Laser alignment of piperidine at 30 GW/cm²

Treat piperidine (SMILES C1CCNCC1), in one puckered conformation, as a rigid rotor with polarizabilities 10.45, 10.8 and 9.34 Å³ along its principal axes of inertia a, b and c (B3LYP/def2-SVPD), in a linearly polarized, nonresonant laser. With no angular momentum about the polarization, a state is a function of the polarization's direction n = (x, y, z) in that frame. In GHz, with L = −i n×∇ on the unit sphere, rounded rotational constants, a coupling of 0.3163 per Å³·GW/cm² and an isotropic shift dropped,

H = 4.506 L_x² + 4.426 L_y² + 2.526 L_z² − 10.5x² − 13.9y².

Ignoring nuclear spin, bound the ground level E, the distance δ to the lowest level that is odd under n → −n, and the alignment ⟨y²⟩. All claims are about this model, not about experiment.

Bounds, including derived ones, are rounded outwards (lower ones down, upper ones up). Percentages come from the printed numbers.

Write X = x², Y = y² and Z = z², so that X + Y + Z = 1. Since ‖(iL_x − w·yz)ψ‖² ≥ 0, L_x² ≥ w(Z − Y) − w²YZ for any real w, and cyclically for the other axes. The choices w = (−0.966, 0.626, 0.462) give

4.506 L_x² ≥ −4.352796(Z − Y) − 4.204800936YZ,
4.426 L_y² ≥ 2.770676(X − Z) − 1.734443176ZX,
2.526 L_z² ≥ 1.167012(Y − X) − 0.539159544XY,

so H ≥ U ≈ −8.8963X − 8.3802Y − 7.1235Z − 4.2048YZ − 1.7344ZX − 0.5392XY. A quadratic on a triangle is lowest at a corner, or at a stationary point of an edge or of the inside. The corners give −8.8963, −8.3802 and −7.1235, and the stationary points −8.8969 at (0, 0.649, 0.351), −8.8966 at (0.979, 0.021, 0) and −8.8970 at (0.216, 0.511, 0.273). Hence E ≥ −8.897, where the potential alone gives −13.9.

The table shows what each square is worth, with the other w's optimized again. If the w's add to zero, U is the local energy of the exponential of a quadratic form, as in Barta's method. Slack is the distance to the best upper bound below, −8.6323119, relative to the zero-point energy 5.27.

choice | bound | slack
all three free | −8.897 | 5.0%
sum zero: (−0.985, 0.583, 0.402) | −8.942 | 5.9%
without 4.506 L_x² | −10.36 | 33%
without 4.426 L_y² | −9.603 | 18%
without 2.526 L_z² | −9.275 | 12%

From above, a constant has energy −24.4/3, so E ≤ −8.133, too high by 9.5% of the zero-point energy. To converge, keep the spherical harmonics of one parity up to degree J (Ritz's upper bound), and among the rest replace the potential by −13.9. That lowers H and leaves only degree J + 2 coupled, while higher degrees lie above 2.526(J + 4)(J + 5) − 13.9.

J (even, odd) | E | odd level | δ | time
0, 1 | [−8.80, −8.13] | [−3.62, −3.40] | [4.51, 5.40] | 10 ms
2, 3 | [−8.6325, −8.6302] | [−3.58633, −3.58600] | [5.0438, 5.0465] | 10 ms
4, 5 | [−8.6323134, −8.6323119] | [−3.58630571, −3.58630559] | [5.04600, 5.04601] | 10 ms

This passes the three squares at J = 0. Without the laser δ would be 6.952, so it is now 0.73 of that. E is concave in the coefficient 13.9 of −y², with slope −⟨y²⟩. It is at least −8.59252 at 13.8 and −8.67222 at 14, and at most −8.63231 midway. So (−8.59252 + 8.63231)/0.1 ≤ ⟨y²⟩ ≤ (−8.63231 + 8.67222)/0.1, and the b axis of piperidine has 0.3979 ≤ ⟨y²⟩ ≤ 0.3991. The last Ritz state has means (0.339, 0.398, 0.263) for (X, Y, Z), uncertified.

Gaps and ratios use the printed bounds unless stated. Intermediate decimals and uncertified values are each rounded from full precision.